A ring of 18 squares around 1/2 of a flux quantum

A B · · ·
C D E F G
H I ○ J ·
K L M N ·
O P Q R ·

A flux f = 1/2 threads the hole ○, and the lettered unit squares are field-free, with Neumann walls. Bound the lowest eigenvalue λ₁ of the continuum magnetic Laplacian.

Bounds, including those on the difference between two levels, are rounded outwards (lower ones down, upper ones up). Gaps and that difference come from the printed bounds.

For an upper bound, let ψ have constant modulus, and let its phase change only across the strips from the hole to the outside: E and J of length 1; HI and MQ of length 2. They add like resistors, to Σ1/length = 3, so λ₁ ≤ π²/(18×3) ≤ 0.183.

From below, split ψ into its means on the squares and a remainder, which costs at least π². That gives 1/λ₁ ≤ 1/a + 1/π², where a is the lowest level of the squares' graph Laplacian, with the phase π on LM and PQ. Less 0.0567, that matrix has these Gaussian pivots:

square | neighbours | diagonal | pivot
A | B C | 1.9433 | 1.943
B | A D | 1.9433 | 1.429
C | A D H | 2.9433 | 2.243
D | B C E I | 3.9433 | 2.419
E | D F | 1.9433 | 1.530
F | E G J | 2.9433 | 2.290
G | F | 0.9433 | 0.507
H | C I K | 2.9433 | 2.283
I | D H L | 2.9433 | 1.555
J | F N | 1.9433 | 1.065
K | H L O | 2.9433 | 2.251
L | I K M P | 3.9433 | 2.379
M | L N Q | 2.9433 | 2.523
N | J M R | 2.9433 | 1.651
O | K P | 1.9433 | 1.304
P | L O Q | 2.9433 | 1.143
Q | M P R | 2.9433 | 1.064
R | N Q | 1.9433 | 0.0018

All 18 are positive, so a > 0.0567 and λ₁ ≥ 0.0563. On Crouzeix–Raviart triangles of diameter h:

h | edges | Liu's bound | linear Ritz | gap/Ritz | time
1 | 120 | 0.0633 | 0.0827 | 23% | 20 ms
1/2 | 456 | 0.0680 | 0.0758 | 10% | 40 ms
1/4 | 1776 | 0.0701 | 0.0733 | 4.4% | 80 ms
1/8 | 7008 | 0.0710 | 0.0723 | 1.8% | 0.3 s

Given Liu's bound on a higher level, Lehmann–Goerisch with quartic elements encloses two.

f | graph bound | given | λ₁ | λ₂ | strips' bound
1/16 | 0.00130 | λ₃ ≥ 0.385 | 0.001639 to 0.001640 | 0.3263 to 0.3265 | π²/3456 ≤ 0.00286
1/8 | 0.00521 | λ₃ ≥ 0.412 | 0.006517 to 0.006518 | 0.2957 to 0.2959 | π²/864 ≤ 0.0115
1/4 | 0.0201 | λ₃ ≥ 0.461 | 0.02529 to 0.02530 | 0.2347 to 0.2348 | π²/216 ≤ 0.0457
3/8 | 0.0419 | λ₃ ≥ 0.495 | 0.05275 to 0.05276 | 0.1807 to 0.1808 | π²/96 ≤ 0.103
7/16 | 0.0519 | λ₃ ≥ 0.504 | 0.06572 to 0.06574 | 0.1610 to 0.1611 | 49π²/3456 ≤ 0.140
1/2 | 0.0563 | λ₃ ≥ 0.507 | 0.07160 to 0.07161 | 0.1529 to 0.1530 | π²/54 ≤ 0.183

At f = 1/2 they avoid crossing by 0.0812 to 0.0814, and the lower quartic state has these probabilities, in percent and uncertified:

 7.7  6.9    ·    ·    ·
 7.7  6.1  2.2  0.2 <0.1
 8.1  7.1    ○  0.6    ·
 8.6  7.6  5.5  3.3    ·
 8.9  7.9  6.4  5.2    ·